A two-dimensional exciton with Rashba coupling in both bands

In effective atomic units, H = ½p² + ½(σ_xp_y − σ_yp_x) − 0.4(τ_xp_y − τ_yp_x) − 1/r describes the relative motion at zero total momentum, with Pauli matrices σ and τ for the two carriers and no exchange. Enclose E, the second level with J_z = L_z + (σ_z + τ_z)/2 = 0 and even parity under x → −x combined with σ_xτ_x, in the 2D continuum.

Bounds are rounded outwards (lower ones down, upper ones up), and each ε up to which W ≥ 0 is proved is rounded down. Gaps and percentages come from the printed numbers.

The mirror parity makes the two helicities equal, so the couplings add. Without the attraction, H₀ has in this sector the lowest band ½p² − √((0.1p_y)² + (0.1p_x)²). Its minimum is at |p| = 0.1, where the energy is E₀ = −0.1²/2 = −0.005. Below, a label (m, spin) stands for its normalized projection on the mirror sector, so that m = 0 with ↑↓ has the spinor (|↑↓⟩ + |↓↑⟩)/√2.

Giving 0.43p² to the attraction puts its second level in this sector, n = 3/2, at −(2/9)/0.86. Then the band of H₀ − 0.43p² starts at −0.1²/0.28 = −1/28. Together, E ≥ −0.2942.

To prove E ≥ ε, show that H − ε has at most one negative eigenvalue. For a share t of the kinetic energy, write H − ε = [t(p² + λ²)/2 − 1/r] + W. The bracket is diagonal in the Sturmians, which are Coulomb functions with the common exponent λ and ⟨1/r⟩ = 1. Its entries are tλn − 1, with n = radial nodes + |m| + ½, so only the first few are negative. If W ≥ 0, then W ≥ WP(PWP)⁻¹PW for any projector P (Aronszajn), and with P on a few Sturmians that leaves a finite matrix.

Now P takes all Sturmians with n ≤ N. The upper bound is Rayleigh–Ritz's in the same shells, with its own λ, and both are checked in interval arithmetic.
N | functions | λ | t | lower | upper | gap/binding | seconds, given λ
3/2 | 3 | 0.7 | 0.83 | −0.2345 | −0.2220 | 0.055 | 0.007
5/2 | 5 | 0.7 | 0.828 | −0.231997 | −0.23179 | 9.1e-4 | 0.009
9/2 | 9 | 0.7 | 0.82 | −0.231963793 | −0.231963758 | 1.5e-7 | 0.007
The binding energy obeys 0.226963758 ≤ E₀ − E ≤ 0.226963793, and relative gaps use its lower end. The earlier lower bound falls short of the best upper one by 27% (shared kinetic energy).

At N = 5/2 and λ = 0.7, a small t leaves more Sturmians with tλn < 1, and a large t makes W ≥ 0 fail sooner:
t | 1/(tλ) | W ≥ 0 is proved up to ε = | lower
0.08 | 17.9 | −0.0251 | none found
0.2 | 7.14 | −0.0553 | none found
0.5 | 2.86 | −0.1325 | −0.23278
0.828 | 1.73 | −0.23193 | −0.231997
0.91 | 1.57 | −0.2786 | −0.2786

The best Ritz function's moments (uncertified) are ⟨1/r⟩ ≈ 0.445, ⟨r⟩ ≈ 3.47, ⟨σ_xp_y − σ_yp_x⟩ ≈ −0.190, ⟨τ_xp_y − τ_yp_x⟩ ≈ −0.190 and ⟨σ·τ⟩ ≈ 1.00. The weights of abs(m) = 0 and 1 are 0.9504 and 0.0496.

Other levels, bounded the same way:
sector | level | lower | upper | level − E ≥ | ≤
J_z = 0, odd mirror parity | 1 | −2.72764 | −2.72762 | −2.49568 | −2.49565
J_z = 1 | 1 | −2.43237 | −2.43235 | −2.20041 | −2.20038
J_z = 2 | 1 | −0.84867 | −0.84866 | −0.61671 | −0.61669
J_z = 0, even mirror parity | 1 | −2.00999 | −2.00998 | −1.77803 | −1.77801

Varying a factor on the coupling:
factor | E₀ | binding at least | at most
0.3 | −0.00045 | 0.22266 | 0.22267
0.7 | −0.00245 | 0.22460 | 0.22461
1 | −0.005 | 0.22696 | 0.22697
1.4 | −0.0098 | 0.23109 | 0.23110